The 2pπ level of LiHe⁴⁺ at R = 3 bohr

An electron in ℝ³ has H = −½Δ − 3/r_A − 2/r_B in atomic units, with A and B fixed 3 apart. In ξ = (r_A+r_B)/3 and η = (r_B−r_A)/3, 2pπ has axial angular momentum m = 1, no node in ξ and no node in η. We enclose the 2pπ eigenvalue E.

Bounds are rounded outwards (lower ones down, upper ones up). Gaps and percentages come from the printed numbers, unless stated otherwise.

At R = 0 the level is the 2p state of charge 5, at −25/8. At large R, 2pπ becomes A's n = 2 parabolic state with n₁ = 0, n₂ = 0, at −9/8.

With E = −(2/9)p², 2r_Ar_B(H−E) splits into
X = −∂(ξ²−1)∂ + 1/(ξ²−1) + p²(ξ²−1) − 15ξ on ξ > 1 and Y = −∂(1−η²)∂ + 1/(1−η²) + p²(1−η²) − 3η on |η| < 1.
Let α be X's lowest eigenvalue, and β Y's lowest. Both grow with p, and they cancel at the p of 2pπ. So any p and λ with α ≥ λ ≥ −β prove E ≥ −(2/9)p², and the reverse inequalities prove the reverse.

For a lower bound take p = 2.84 and λ = −7.15, and put ν = 15/2p = 375/142 and x = 5.68(ξ−1). Expand in Laguerre functions, f = √x e^(−x/2) Σ cₖLₖ⁽¹⁾(x), whose squared norms go as the binomials C(k+1,1). X is the diagonal 11.36(k+1) − ν(ν−1) − 15, plus D†D with D = x d/dx + x/2 − 233/142, minus 2.84/(x+11.36). D†D is a sum of squares that link neighbouring k. The last term is −1/4 plus more squares, since f²x/(x+11.36) is the minimum of (f−d)² + xd²/11.36 over a second series d with coefficients dₖ. Dropping the squares that reach k ≥ 2 can only lower X + 7.15. It leaves a diagonal tail ≥ 21.6 and this form, exact in the proof and rounded here:
−1.073c₀² + 20.57c₁² + (1.141c₀ + 2c₁)² + 0.25(c₀ − d₀)² + 0.5(c₁ − d₁)² + 0.04401(d₀ − d₁)².
Gaussian elimination, here and below on the exact form, gives the pivots 0.294 (d₀), 0.266 (c₀), 0.532 (d₁), 5.42 (c₁). Each negative one counts an eigenvalue under λ, and with no negative pivot, α ≥ −7.15.

On series Σ (2l+1)uₗPₗ⁽¹⁾(η) of associated Legendre functions, Y − 7.15 has the form Σ C(l+1,2)[(2l+1)(l²+l−10.15)uₗ² + 3(l+2)(uₗ−uₗ₊₁)² + 8.0656(l+2)(l+3)(uₗ−uₗ₊₂)²/(2l+3)]. Dropping the squares that reach l ≥ 7 leaves a tail ≥ 45.85 and this symmetric 6×6 band matrix:
l | diagonal | to l+1 | to l+2 | pivot
1 | 3.907 | −9 | −19.36 | 3.91
2 | 51.88 | −36 | −69.13 | 31.2
3 | 384.4 | −90 | −161.3 | 80.0
4 | 1534 | −180 | −308.0 | 477
5 | 3932 | −315 | – | 2514
6 | 9318 | – | – | 8877
With no negative pivot, β ≥ 7.15 and E ≥ −(2/9)(2.84)² ≥ −1.793.

For an upper bound keep every square, but set the coefficients with k ≥ 2 or l ≥ 7 to zero, which can only raise α and β. At p = 2.82, λ = −7.2 and ν = 125/47, X + 7.2 gives
−1.184c₀² + 20.19c₁² + (1.160c₀ + 2c₁)² + 2(0.1596c₁)² + 0.25(c₀ − d₀)² + 0.5(c₁ − d₁)² + 0.04433(d₀ − d₁)² + 0.1330d₁²,
which is about −0.76 at (d₀, c₀, d₁, c₁) = (7, 9, 0, −1), so α < −7.2. Y − 7.2 gives Σ C(l+1,2)[(2l+1)(l²+l−10.2)uₗ² + 3(l+2)(uₗ−uₗ₊₁)² + 7.9524(l+2)(l+3)(uₗ−uₗ₊₂)²/(2l+3)], which is about −35 at (u₁, u₂, u₃, u₄, u₅, u₆) = (33, 9, 3, 1, 0, 0). So β < 7.2 and E < −1.767.

Keeping N Laguerre and L Legendre terms, and tuning p, gives these bounds on E. The spreads are the distances between the two bounds on α, and on β, at the true p.
N | L | α spread | β spread | lower | upper | gap/(−E) | time
0 | 0 | – | – | −4.25 | none | – | 5 ms
2 | 2 | 0.0004 | 7 | −3.39 | −1.70 | 95% | 9 ms
2 | 4 | 0.0004 | 0.4 | −1.839 | −1.779 | 3.4% | 8 ms
2 | 6 | 0.0004 | 0.002 | −1.78159 | −1.78128 | 0.017% | 8 ms
3 | 8 | 2×10⁻⁶ | 3×10⁻⁶ | −1.78130610 | −1.78130542 | 3.8×10⁻⁵% | 8 ms
4 | 10 | 4×10⁻⁸ | 2×10⁻⁹ | −1.7813055063 | −1.7813055003 | 3.4×10⁻⁷% | 8 ms
The first row, with no squares, solves 4p + 7.5/p − 56.25/p² = 16.25. With long cuts but one whole group of squares omitted, the bound is −3.27 without p²(1−η²) (84% too low), −2.06 without 3(1−η) (16% too low), −1.91 without D†D (7.2% too low) and −1.7866 without the differences of the dₖ (0.30% too low).

Uncertified, the eigenfunctions of X and Y for 2pπ have ⟨ξ⟩ = 1.424, ⟨ξ²⟩ = 2.113, ⟨η⟩ = 0.490 and ⟨η²⟩ = 0.379. So ⟨1/r_A⟩ = (2/3)(1.424 + 0.490)/(2.113 − 0.379) = 0.736, ⟨1/r_B⟩ = (2/3)(1.424 − 0.490)/(2.113 − 0.379) = 0.359. Their unrounded values give ⟨−½Δ⟩ = 1.14 and, by the virial theorem, dE/dR = 0.21.

Stretching LiHe⁴⁺ in 2pπ, cuts that reach a gap of 0.01% before rounding give:
R | p | N | L | E
1.5 | 1.6 | 2 | 5 | [−2.2852, −2.2849]
3 | 2.8 | 2 | 7 | [−1.7814, −1.7812]
5 | 4.4 | 3 | 8 | [−1.5204, −1.5202]
8 | 6.6 | 2 | 10 | [−1.3735, −1.3732]
12 | 9.6 | 2 | 12 | [−1.2912, −1.2910]
25 | 19 | 2 | 17 | [−1.2050, −1.2049]